The transverse-field Ising model on a sawtooth chain of 4 triangles, at Γ = 2

With Pauli matrices on 9 sites, H = C − Γ Σ Xᵢ and C = Σ J ZᵢZⱼ over 12 bonds:
J = 2 on 1–3, 3–5, 5–7, 7–9
J = 1 on 1–2, 2–3, 7–8, 8–9
J = −1 on 3–4, 4–5, 5–6, 6–7
Bound the lowest energy E₀.

Bounds are rounded outwards (lower ones down, upper ones up), and the values g(b) are rounded down before they are summed. Errors come from the printed bounds.

C is least, −8, in 32 configurations, such as {3,4,6,7} down, which frustrates 1–2, 4–5, 5–6, 8–9. So −8 − 9×2 = −26 ≤ E₀ ≤ −18, the energy with every X = 1. Give each site half of its bonds' energy, of size at most ½Σ|J|. Xᵢ anticommutes with that, so E₀ ≥ −4×√(2² + 1²) − 2×√(2² + 1.5²) − 3×√(2² + 3²) ≥ −24.761. That ignores frustration. Sharing out only 0.55C, and bounding the rest by C's minimum, E₀ ≥ −0.45×8 − 4×√(2² + 0.55²) − 2×√(2² + 0.825²) − 3×√(2² + 1.65²) ≥ −24.003.

No off-diagonal element is positive, so E₀ ≥ min Hψ/ψ over configurations, for any ψ > 0 (Barta). Take ψ = r^(C/2) with r = 0.825. If flipping site i raises C by 2bᵢ, then Hψ/ψ = Σ g(bᵢ) with g(b) = −b/2 − 2×0.825ᵇ, which is at least −3.631 at b = 6, −2.927 at 4, −2.624 at 3, −2.362 at 2, −2.15 at 1, −2 at 0, −1.925 at −1, −1.939 at −2, −2.062 at −3, −2.318 at −4, −3.344 at −6. The worst configuration at each value of C:
C | configurations | down spins of the worst | Hψ/ψ
−8 | 32 | {3,4,6,7} | 2g(6) + g(2) + 2g(1) + 4g(0) ≥ −21.924
−6 | 64 | {1,3,7} | g(6) + g(4) + g(2) + g(1) + 4g(0) + g(−1) ≥ −20.995
−4 | 48 | {2,6,7} | g(6) + 2g(2) + g(1) + 3g(0) + g(−1) + g(−2) ≥ −20.369
−2 | 80 | {1,2,5,6} | g(6) + g(4) + g(1) + 3g(0) + 2g(−2) + g(−3) ≥ −20.648
0 | 98 | {3,4} | g(6) + g(2) + g(1) + 3g(0) + g(−2) + g(−3) + g(−4) ≥ −20.462
2 | 48 | {1,6,8} | g(3) + 2g(2) + 2g(0) + g(−1) + g(−2) + 2g(−4) ≥ −19.848
4 | 56 | {3,4,6} | g(6) + g(1) + 2g(0) + 3g(−2) + g(−3) + g(−6) ≥ −21.004
6 | 48 | {1,6} | g(3) + g(2) + 2g(0) + 2g(−2) + g(−3) + g(−4) + g(−6) ≥ −20.588
8 | 12 | {2,4,6,8} | 2g(2) + 2g(−1) + 2g(−2) + 2g(−4) + g(−6) ≥ −20.432
10 | 16 | {1,4,6} | g(3) + g(0) + 4g(−2) + g(−3) + 2g(−6) ≥ −21.13
12 | 8 | {2,4,6} | g(2) + g(−1) + 3g(−2) + g(−3) + g(−4) + 2g(−6) ≥ −21.172
16 | 2 | {4,6} | 4g(−2) + 2g(−3) + 3g(−6) ≥ −21.912
So Barta's bound is E₀ ≥ −21.924.

The eigenvector certifies −20.44802 ≤ E₀ ≤ −20.44801. It has mean X ≈ 0.89, and weight ≈ 0.32 on the 32 minima of C. Optimized Barta and Rayleigh bounds, with sizes counted after symmetry, and errors from that upper end relative to the 2.44801 that it gains below −18:
  log ψ ∝ C (1 parameter): −21.922 (60%) and −20.363 (3.5%)
  a weight per bond (6 parameters): −21.286 (34%) and −20.386 (2.5%)
  + ZᵢZⱼ at distance 2 (13 parameters): −20.737 (12%) and −20.4410 (0.29%)
  + all ZᵢZⱼ (20 parameters): −20.633 (7.6%) and −20.4461 (0.078%)
  + any function of each bᵢ (26 parameters): −20.533 (3.5%) and −20.44728 (0.030%)
Minimizing ⟨H⟩ subject only to ⟨O†O⟩ ≥ 0 needs no enumeration. It gives −20.666 (8.9%; 65 moments) with O spanned by 1 and single Paulis, −20.666 (8.9%; 130 moments) with bond ZZ too and −20.4498 (0.073%; 751 moments, 0.4 s) with all bond strings.

The two simple lower bounds at other fields, each retuned, with wC shared out among the sites and the rest bounded by C's minimum:
Γ | w | anticommutation ≥ | r | Barta ≥ | E₀ ≤
0.25 | 0.05 | −10.02 | 0.58 | −9.40 | −9.06
1 | 0.3 | −16.01 | 0.741 | −14.37 | −13.12
3 | 0.85 | −32.01 | 0.8685 | −30.05 | −28.73
10 | 1 | −91.75 | 0.9532 | −91.16 | −90.57